An angle-dependent inverse-square term in three dimensions

(a) In polar coordinates in three dimensions, let K = −∇² − 1/r + V(θ)/r² with V = 2 − cos θ + cos²θ − cos³θ (ħ²/2m = 1). Decide whether K is bounded below, and if so enclose its lowest energy E₀.
(b) As in (a), with V = 2 − cos θ + 2 cos²θ − cos³θ.
(c) As in (a), with V = 2 − cos θ + 16 cos²θ − cos³θ.

Bounds are rounded outwards (lower ones down, upper ones up). Gaps and percentages come from the rounded numbers as printed.

(a) Let Λ be the lowest level of the angular operator H = L² + V. The radial problem has Λ/r², so by Hardy's inequality K is bounded below if Λ > −1/4, and not if Λ < −1/4. The ground state of H has no node, so work among functions of θ alone. The angular Laplacian is Δψ = ψ″ + ψ′ cot θ, with weight sin θ. With c = cos θ ∈ [−1, 1], V = −c³ + c² − c + 2.

For real W(θ), integrating ‖ψ′ + Wψ‖² by parts gives H = A†A + U, with A = d/dθ + W and U = V + div W − W², where div W = W′ + W cot θ. As A†A ≥ 0, Λ ≥ inf U, and a number lies under U if the difference can be written with no negative term. With W = a sin θ, U = −c³ + (a² + 1)c² + (2a − 1)c + 2 − a², and inf U is largest near a = 0.412. For W = (2/5) sin θ,
  div W = 4c/5 and W² = 4/25 − 4c²/25
  U = −c³ + 29c²/25 − c/5 + 46/25
  U − 9/5 = −c³ + 29c²/25 − c/5 + 1/25 = (1 − c)[(c − 2/25)² + 21/625] ≥ 0
so Λ ≥ 9/5 = 1.8.

Take ψ = 1 + 2c/3, so that ψ′ = −(2/3) sin θ. Averaging over the normalized measure, ⟨cⁿ⁺²⟩/⟨cⁿ⟩ = (n + 1)/(n + 3) and odd moments vanish, so ⟨c²⟩ = 1/3 and ⟨c⁴⟩ = 1/5. Then
  norm = ⟨4c²/9 + 4c/3 + 1⟩ = 4/27 + 1 = 31/27
  kinetic = ⟨−4c²/9 + 4/9⟩ = −4/27 + 4/9 = 8/27
  potential = ⟨−4c⁵/9 − 8c⁴/9 − c³/9 + 5c²/9 + 5c/3 + 2⟩ = −8/45 + 5/27 + 2 = 271/135
and Λ ≤ (8/27 + 271/135)/(31/27) = 311/155 < 2.006452.

So K is bounded below. Its Friedrichs extension has E₀ = −1/(1 + 2√(Λ + 1/4))², which increases with Λ: E₀ ≥ −1/(1 + 2√(41/20))² = −1/(1 + √205/5)² > −0.066993 and E₀ ≤ −1/(1 + 2√(1399/620))² < −0.062365.

So −0.066993 ≤ E₀ ≤ −0.062365, a gap of 7.4% of the binding energy. Numerically (uncertified) E₀ ≈ −0.0624191. On the same scale the lower bound misses it by 7.3%, and the upper by 0.087%.

(b) With c = cos θ ∈ [−1, 1], V = −c³ + 2c² − c + 2.

With W = (bc + a) sin θ, U = b²c⁴ + (2ab − 1)c³ + (a² − b² + 3b + 2)c² + (−2ab + 2a − 1)c − a² − b + 2, and inf U is largest near a = 0.415 and b = −0.335. For W = (2/5 − 3c/10) sin θ,
  div W = −9c²/10 + 4c/5 + 3/10 and W² = −9c⁴/100 + 6c³/25 − 7c²/100 − 6c/25 + 4/25
  U = 9c⁴/100 − 31c³/25 + 117c²/100 + c/25 + 107/50
  U − 53/25 = (1/50)(c + 1)² + c²(1 − c)(23/20 − 9c/100) ≥ 0
so Λ ≥ 53/25 = 2.12.

Take ψ = 1 + c/2, so that ψ′ = −(1/2) sin θ. Averaging over the normalized measure, ⟨cⁿ⁺²⟩/⟨cⁿ⟩ = (n + 1)/(n + 3) and odd moments vanish, so ⟨c²⟩ = 1/3 and ⟨c⁴⟩ = 1/5. Then
  norm = ⟨c²/4 + c + 1⟩ = 1/12 + 1 = 13/12
  kinetic = ⟨−c²/4 + 1/4⟩ = −1/12 + 1/4 = 1/6
  potential = ⟨−c⁵/4 − c⁴/2 + 3c³/4 + 3c²/2 + c + 2⟩ = −1/10 + 1/2 + 2 = 12/5
and Λ ≤ (1/6 + 12/5)/(13/12) = 154/65 < 2.3693.

So K is bounded below. Its Friedrichs extension has E₀ = −1/(1 + 2√(Λ + 1/4))², which increases with Λ: E₀ ≥ −1/(1 + 2√(237/100))² = −1/(1 + √237/5)² > −0.0602 and E₀ ≤ −1/(1 + 2√(681/260))² < −0.0557.

So −0.0602 ≤ E₀ ≤ −0.0557, a gap of 8.0% of the binding energy. Numerically (uncertified) E₀ ≈ −0.05596. On the same scale the lower bound misses it by 7.6%, and the upper by 0.46%.

(c) With c = cos θ ∈ [−1, 1], V = −c³ + 16c² − c + 2.

With W = (bc + a) sin θ, U = b²c⁴ + (2ab − 1)c³ + (a² − b² + 3b + 16)c² + (−2ab + 2a − 1)c − a² − b + 2, and inf U is largest near a = 0.153 and b = −3.01. For W = (1/6 − 3c) sin θ,
  div W = −9c² + c/3 + 3 and W² = −9c⁴ + c³ + 323c²/36 − c + 1/36
  U = 9c⁴ − 2c³ − 71c²/36 + c/3 + 179/36
  U − 24/5 = 9c⁴ − 2c³ − 71c²/36 + c/3 + 31/180 = 9(c² − c/9 − 1/8)² + (1/6)(c + 1/4)² + 61/2880 ≥ 0
so Λ ≥ 24/5 = 4.8.

Take ψ = 1 − c², so that ψ′ = 2c sin θ. Averaging over the normalized measure, ⟨cⁿ⁺²⟩/⟨cⁿ⟩ = (n + 1)/(n + 3) and odd moments vanish, so ⟨c²⟩ = 1/3, ⟨c⁴⟩ = 1/5 and ⟨c⁶⟩ = 1/7. Then
  norm = ⟨c⁴ − 2c² + 1⟩ = 1/5 − 2/3 + 1 = 8/15
  kinetic = ⟨−4c⁴ + 4c²⟩ = −4/5 + 4/3 = 8/15
  potential = ⟨−c⁷ + 16c⁶ + c⁵ − 30c⁴ + c³ + 12c² − c + 2⟩ = 16/7 − 6 + 4 + 2 = 16/7
and Λ ≤ (8/15 + 16/7)/(8/15) = 37/7 < 5.28572.

So K is bounded below. Its Friedrichs extension has E₀ = −1/(1 + 2√(Λ + 1/4))², which increases with Λ: E₀ ≥ −1/(1 + 2√(101/20))² = −1/(1 + √505/5)² > −0.03313 and E₀ ≤ −1/(1 + 2√(155/28))² < −0.03071.

So −0.03313 ≤ E₀ ≤ −0.03071, a gap of 7.7% of the binding energy. Numerically (uncertified) E₀ ≈ −0.031417. On the same scale the lower bound misses it by 5.5%, and the upper by 2.3%.